The lowest energy per electron in the attractive Hubbard model on the simple cubic lattice

Spin-½ electrons move on an infinite three-dimensional lattice. The bond vectors, in the lattice basis, are (1,0,0), (0,1,0), (0,0,1). Each site has six bonds.

  H = −Σ_bonds t T_ij + Σ_sites U d_i,

with T_ij = Σ_σ (c†_iσ c_jσ + h.c.), n_i = n_i↑ + n_i↓ and d_i = n_i↑ n_i↓. Here t = 1 and U = −8. What is the least x = x_c for which H + xN ≥ 0 at every electron number N? Then −x_c is the infimum of the energy per electron.

Bounds are rounded outwards (lower ones down, upper ones up), and Lanczos's values of Δ up; a tiny safety margin can shift even round values. Percentages come from the printed bounds.

A lower bound on x_c. A pair of energy Δ shows that x_c ≥ −Δ/2. The one-electron band is ε = −2 cos k₁ − 2 cos k₂ − 2 cos k₃. Apply c†_i↑ c†_i↓, summed over the cells R with phase exp(ik·R) at k = (0, 0, 0), to the empty lattice. Lanczos's recursion from this state has the diagonal elements −8, 0, 0, 0, 0 and squared couplings 24, 36, 340/9, 308/9. Two vectors give Δ = −4 − √(16 + 24) ≤ −10.3245, and further ones −11.0699, −11.4294 and −11.6111.
A larger basis has every configuration, up to translation, that H reaches in a few steps from a pair within one site. With 129 of them, the lowest Δ is about −11.625 at k = (0, 0, 0), −10.915 at (0, 0, π/2), −10.087 at (0, 0, π), −9.536 at (0, π, π/2), −8.944 at (0, π, π), −8.789 at (2π/3, 2π/3, 2π/3) and −8.000 at (π, π, π). At k = (0, 0, 0) the proved bounds are:
steps | configurations | x_c is at least
1 | 7 | 5.1622
2 | 25 | 5.5349
3 | 63 | 5.7161
4 | 129 | 5.8125
6 | 377 | 5.9036
8 | 833 | 5.9429
One electron at k = (0, 0, 0) has energy at most −6.0000, so x_c ≥ 6, which is better.

An upper bound. Spread the terms of one cell of H + xN over equivalent places in a cluster operator h. The whole is then a positive sum of symmetric copies of h, so if the empty state is lowest in each, it is an exact ground state. The table has the least x for which this was proved, with each type of term's total shared equally and with the shares optimized. Sites are named by position, so 100 is the site at (1,0,0).
row | sites | bonds | equal weights | optimized | excess over 6 | seconds
(a) | 000 001 | 1 | 8.325 | 8.325 | 39% | <0.1
(b) | 000 001 010 | 2 | 8.295 | 7.773 | 30% | <0.1
(c) | 000 001 010 011 | 4 | 7.516 | 7.516 | 25% | <0.1
(d) | 000 001 010 100 | 3 | 8.681 | 7.465 | 24% | <0.1
(e) | 000 001 010 011 100 | 5 | 7.827 | 7.303 | 22% | 0.1
(f) | 001 010 011 012 021 | 4 | 9.143 | 7.261 | 21% | 0.1
(g) | 000 001 010 011 100 101 | 7 | 7.482 | 7.174 | 20% | 0.2
(h) | 001 010 011 012 021 111 | 5 | 9.618 | 7.113 | 19% | 0.2
(i) | 000 001 010 011 100 101 110 | 9 | 7.321 | 7.082 | 18% | 0.8
(j) | 011 101 110 111 112 121 211 | 6 | 10.085 | 7.001 | 17% | 0.7
(k) | 000 001 010 011 100 101 110 111 | 12 | 7.009 | 7.009 | 17% | 2
(l) | 011 012 101 110 111 112 121 211 | 8 | 9.191 | 6.929 | 15% | 3

Row (a), with sites numbered from 1 as listed, has bonds 12. At x = 8.33, take
  h = −3 T_12 − 8(d_1 + d_2)/2 + 8.33(n_1 + n_2)/2.
With 1, 2, … electrons the lowest levels are all positive: about 1.17, 0.005, 5.50, 8.66. So x_c ≤ 8.33. The table's 8.325 has a separate certificate, not shown, with less rounded coefficients.

Row (b) has bonds 12 13. At x = 7.78, take
  h = −3(T_12 + T_13)/2 − 5.772 d_1 − 2.228(d_2 + d_3)/2 + 4.775 n_1 + 3.005(n_2 + n_3)/2.
The levels are all positive: about 0.46, 0.005, 1.19, 1.74, 5.63, 7.56. So x_c ≤ 7.78. The table's 7.773 has a separate certificate.

Row (g) has bonds 12 13 15 24 26 34 56. At x = 7.18, take
  h = −0.943 T_12 − 1.839(T_13 + T_15 + T_24 + T_26)/4 − 0.218(T_34 + T_56)/2 − 5.889(d_1 + d_2)/2 − 2.111(d_3 + d_4 + d_5 + d_6)/4 + 4.924(n_1 + n_2)/2 + 2.256(n_3 + n_4 + n_5 + n_6)/4.
The levels are all positive: about 0.15, 0.002, 0.36, 0.44, 0.85, 0.95, 1.38, 1.57, 2.70, 3.12, 5.39, 6.36. So x_c ≤ 7.18. The table's 7.174 has a separate certificate.

Row (h) has bonds 13 23 34 35 36. At x = 7.12, take
  h = −3(T_13 + T_23 + T_34 + T_35 + T_36)/5 − 2.887(d_1 + d_2 + d_4 + d_5 + d_6)/5 − 5.113 d_3 + 3.006(n_1 + n_2 + n_4 + n_5 + n_6)/5 + 4.114 n_3.
The levels are all positive: about 0.15, 0.002, 0.46, 0.54, 1.02, 1.10, 1.60, 1.66, 2.19, 2.23, 5.29, 6.24. So x_c ≤ 7.12. The table's 7.113 has a separate certificate.

Row (l) is best, and equal weights reach only 7.009. Result: 6 ≤ x_c ≤ 6.929. So no larger complex can lie more than 0.929 per electron below the best of the trial states. The upper bound comes from row (l), by a separate certificate that is not shown.